Bounds on the magnetization of the depleted Kondo model on the tetramerized chain at n = 1

Spin-½ electrons move on an infinite one-dimensional lattice with sites A, B, C and D in each cell. Each site i of kind B or D also has a localized spin ½, labelled i′. Each cell's bonds, with the far end's cell offset in brackets, are of four types:
  α (in tetramers): A–B, with t = 1
  β (in tetramers): B–C, with t = 1
  γ (in tetramers): C–D, with t = 1
  δ (between tetramers): D–A(1), with t = 0.8
Each site has two bonds.

  H = −Σ_bonds t T_ij + Σ_sites J_K S_i·S_i′,

with T_ij = Σ_σ (c†_iσ c_jσ + h.c.) and S_i the spin at i. Here J_K = 0 on A and C; J_K = −4 on B and D. There is n = 1 electron per site. Let m be twice the total Sᶻ per site, and e(m) the lowest energy per site at that m. How large can m be in a ground state, with and without a field term −b m?

Bounds are rounded outwards (lower ones down, upper ones up), and the lines' intercepts down; a tiny safety margin can shift even round values. Percentages come from the printed numbers, and the percentage of saturation is rounded up.

Lower bounds come from Anderson's argument. In a symmetry-averaged state equivalent terms have equal means, so one cell of H − 2bSᶻ has the same mean as any cluster operator h with the same total coefficient for each type of term. That mean is at least the lowest level of h over all particle numbers, or the sum of these if several clusters share h. The coefficients are optimized on the sites A0 B0 C0 (I) and C0 D0 A1 (II), and then on A0 B0 C0 D0 A1, in 0.6 s a point. Sites are named by position, so B1 is site B of cell 1. Upper bounds are from matrix-product states of bond dimension up to 56. The gap between the two is given relative to the energy 0.900 that the lowest trial state gains over uncorrelated sites, filled at random so as to minimize just the on-site terms. These have energy −0.500.

At m = 1/4, with sites numbered from 1 as listed, the coefficients on three sites, at b = 0, round to
  h on I = −T_12 − T_23 − 4 S_2·S_2′.
  h on II = −T_12 − 0.8 T_23 − 4 S_2·S_2′.
With 0, 1, 2, … electrons the lowest levels are about 0.00, −2.00, −3.136, −3.136, −3.136, −2.00, 0.00 on I; 0.00, −1.87, −2.887, −2.887, −2.887, −1.87, 0.00 on II. The proved minima give e ≥ [−3.1356 − 2.8866]/4 ≥ −1.506.

At m = 5/4, the coefficients on three sites, at b = 1.51, round to
  h on I = −T_12 − T_23 − 4 S_2·S_2′ − 1.76 Sᶻ_1 − 3.02 Sᶻ_2 − 3.02 Sᶻ_2′ − 1.59 Sᶻ_3.
  h on II = −T_12 − 0.8 T_23 − 4 S_2·S_2′ − 1.26 Sᶻ_3 − 1.43 Sᶻ_1 − 3.02 Sᶻ_2 − 3.02 Sᶻ_2′.
The levels are about −1.51, −4.83, −5.666, −5.695, −5.666, −4.83, −1.51 on I; −1.51, −4.68, −5.345, −5.366, −5.345, −4.68, −1.51 on II. The proved minima give e ≥ [−5.6951 − 5.3656 + 1.51 × 5]/4 ≥ −0.878.

The table's other lower bounds, including all those on 5 sites, come from separate certificates that are not shown. Unless stated otherwise, what follows uses the better lower bound in each row. Full polarization is m = 3/2. Each certificate holds at every m, as a line of slope b below e(m).
m | lower bound, 3 sites | lower bound, 5 sites | upper bound | gap | the better bound's line
0 | −1.506 | −1.457 | −1.398 | 6.6% | −1.457
1/4 | −1.506 | −1.457 | −1.398 | 6.6% | −1.457
1/2 | −1.506 | −1.457 | −1.400 | 6.3% | −1.457
3/4 | −1.505 | −1.434 | −1.346 | 9.8% | −2.013 + 0.771m
1 | −1.256 | −1.200 | −1.167 | 3.7% | −2.154 + 0.954m
5/4 | −0.878 | −0.875 | −0.860 | 1.7% | −2.745 + 1.496m
The fully polarized state is a single product state, with e(3/2) = −0.5 exactly.

Without a field, no line may lie above a trial energy at the ground state's m. Here the state with m = 1/2 reaches −1.400, so m ≤ (−1.400 + 2.154)/0.954 ≤ 0.80. That is 54% of saturation at most. By convexity and spin reversal e(0) is the minimum, so full polarization costs at least −0.500 + 1.400 = 0.9 and at most −0.500 + 1.457 = 0.957 per site. To beat the state with m = 5/4, saturation needs b ≥ (−0.500 + 0.860)/0.25 ≥ 1.440.

In a field, m minimizes e − bm. A line a + sm and a trial value Φ of e − bm then require a + (s − b)m ≤ Φ.
  At b = 0.3 the state with m = 3/4 reaches −1.571, so m ≥ (−1.571 + 1.457)/(0 − 0.3) ≥ 0.38 and m ≤ (−1.571 + 2.154)/(0.954 − 0.3) ≤ 0.90.
  At b = 0.6 the state with m = 3/4 reaches −1.796, so m ≥ (−1.796 + 1.457)/(0 − 0.6) ≥ 0.56 and m ≤ (−1.796 + 2.154)/(0.954 − 0.6) ≤ 1.02.
  At b = 0.9 the state with m = 1 reaches −2.067, so m ≥ (−2.067 + 1.457)/(0 − 0.9) ≥ 0.67 and m ≤ (−2.067 + 2.745)/(1.496 − 0.9) ≤ 1.14.
  At b = 1.2 the state with m = 1 reaches −2.367, so m ≥ (−2.367 + 2.154)/(0.954 − 1.2) ≥ 0.86 and m ≤ (−2.367 + 2.745)/(1.496 − 1.2) ≤ 1.28.

Convexity also brackets the field that holds a given m between chords (lower limits under 0.01 are left out):
  m = 1/4: b ≤ (−1.346 + 1.457)/0.5 ≤ 0.23
  m = 1/2: b ≤ (−1.346 + 1.457)/0.25 ≤ 0.45
  m = 3/4: b ≤ (−1.167 + 1.434)/0.25 ≤ 1.07
  m = 1: b ≥ (−1.200 + 1.346)/0.25 ≥ 0.58 and b ≤ (−0.860 + 1.200)/0.25 ≤ 1.36
  m = 5/4: b ≥ (−0.875 + 1.167)/0.25 ≥ 1.16 and b ≤ (−0.500 + 0.875)/0.25 ≤ 1.50